The head of the 1 ← 0 band of ²³Na¹⁴N

For the ³Σ⁻ state of ²³Na¹⁴N, with electron spin ignored, let ρ = r/(2.241 Å) > 0 be the scaled bond length and z = 1 − 1/ρ. At rotational quantum number J, in cm⁻¹,

H_J = 0.3857(−d²/dρ² + J(J + 1)/ρ²) + V, V = 96100z² − 125000z³ − 59000z⁴ − 183000z⁵ + 1300000z⁶.

The constant B = 0.3857 belongs to the reduced mass 8.7024 u. V was fitted to B3LYP/def2-TZVPP energies from 1.92 to 2.89 Å (rms error 2 cm⁻¹ about its unrounded minimum) and made to keep a single well outside that range; the rounded numbers define H_J.

Its eigenvalues are E(v, J), v = 0, 1, …. The R branch has lines R(J) = E(1, J + 1) − E(0, J). Find a J at which they stop rising and turn back, and prove it. All claims are about this model, not about experiment.

Bounds, including derived ones, are rounded outwards (lower ones down, upper ones up). Widths come from the rounded bounds, not all of which are printed.

An uncertified grid solution has rotational constants B₀ = 0.383010 and B₁ = 0.377584. With m = J + 1 the lines are then near 376.57 + 0.760594m − 0.005426m², highest at J ≈ 69.1. The centrifugal term −4Dm³, with D = 0.3857²/96100 = 1.55×10⁻⁶, moves this to 62.2, and the grid's own lines peak at J = 61. A proof needs opposite signs for

R(61) − R(60) = E(1, 62) − E(1, 61) − E(0, 61) + E(0, 60),
R(62) − R(61) = E(1, 63) − E(1, 62) − E(0, 62) + E(0, 61).

Upper bounds alone decide neither. Sharp lower bounds up to v = 1 need a rough one on v = 2. Sturm's theorem gives V ≥ 54000(z + 0.009)² − 11 on z < 1. This Kratzer potential has the exact levels 54000·1.009²·(1 − g/n²) − 11, with g = 54000/0.3857 = 140005.185 and n = v + ½ + √(g + (J + ½)²). Hence E(2, 60) ≥ 2089.4 (n = 381.532235), E(2, 61) ≥ 2134 (n = 381.693137), E(2, 62) ≥ 2179.2 (n = 381.856607) and E(2, 63) ≥ 2225.1 (n = 382.022641).

At J = 62, the 2 functions ρ^(481.7 + k) exp(−470ρ), k = 0, 1, have Ritz values θ = 1663.74, 2019.11, rounded up. The residuals (H − θᵢ)φᵢ of the Ritz vectors have the Gram matrix

G ≈ [107.3, −44.56; −44.56, 401.5].

The distances to 2179.2 are d = 515.5, 160.1. Lehmann's lower bounds are the eigenvalues of the matrix form of Temple's formula,

θᵢδᵢⱼ − Gᵢⱼ/√(dᵢdⱼ) ≈ [1663.53, 0.16; 0.16, 2016.59],

namely E(0, 62) ≥ 1663.52 and E(1, 62) ≥ 2016.59.

The table's first two rows take their upper bounds from ρ^481.7 to ρ^482.7, times exp(−470ρ), and each later row adds one power at either end. Widths of enclosures are relative to 2B = 0.7714, the spacing of lines near the band's origin. Bounds that are not printed are kept to 7 decimals. Lehmann's times leave out optimizing the Kratzer potential and the exponents.

lower bounds | width of E(0, 62) | width of E(1, 62) | R(61) − R(60) | R(62) − R(61) | time
Kratzer | 5420% | 15200% | [−160, 160] | [−159, 160] | 200 ms
Lehmann, 2 functions | 29% | 327% | [−2.8, 2.8] | [−2.9, 2.8] | 20 ms
Lehmann, 4 functions | 0.45% | 316% | [−2.5, 2.5] | [−2.5, 2.5] | 20 ms
Lehmann, 6 functions | 0.039% | 0.84% | [−0.005, 0.010] | [−0.019, −0.004] | 30 ms
Lehmann, 8 functions | 7.8×10⁻⁵% | 0.044% | [0.00239, 0.00300] | [−0.01197, −0.01119] | 30 ms
Lehmann, 10 functions | 1.3×10⁻⁵% | 0.0018% | [0.002714, 0.002741] | [−0.011554, −0.011525] | 40 ms
Lehmann, 12 functions | 1.3×10⁻⁵% | 3.9×10⁻⁵% | [0.0027276, 0.0027283] | [−0.0115392, −0.0115384] | 70 ms

Both signs are first decided with 8 functions. The last row gives

J | E(0, J) | E(1, J + 1) | R(J)
60 | [1572.3351385, 1572.3351386] | [1973.4164839, 1973.4164841] | [401.0813453, 401.0813456]
61 | [1617.6379520, 1617.6379521] | [2018.7220253, 2018.7220256] | [401.0840732, 401.0840736]
62 | [1663.6351105, 1663.6351106] | [2064.7076450, 2064.7076453] | [401.0725344, 401.0725348]

So the R branch of ²³Na¹⁴N turns back at J = 61, about 24.5 cm⁻¹ above the band's origin. The rigid estimate 69.1 is 8 lines too late, and the corrected one, 62.2, is 1 line too late.

Gaps and ratios use the printed bounds unless stated. Intermediate decimals and uncertified values are each rounded from full precision.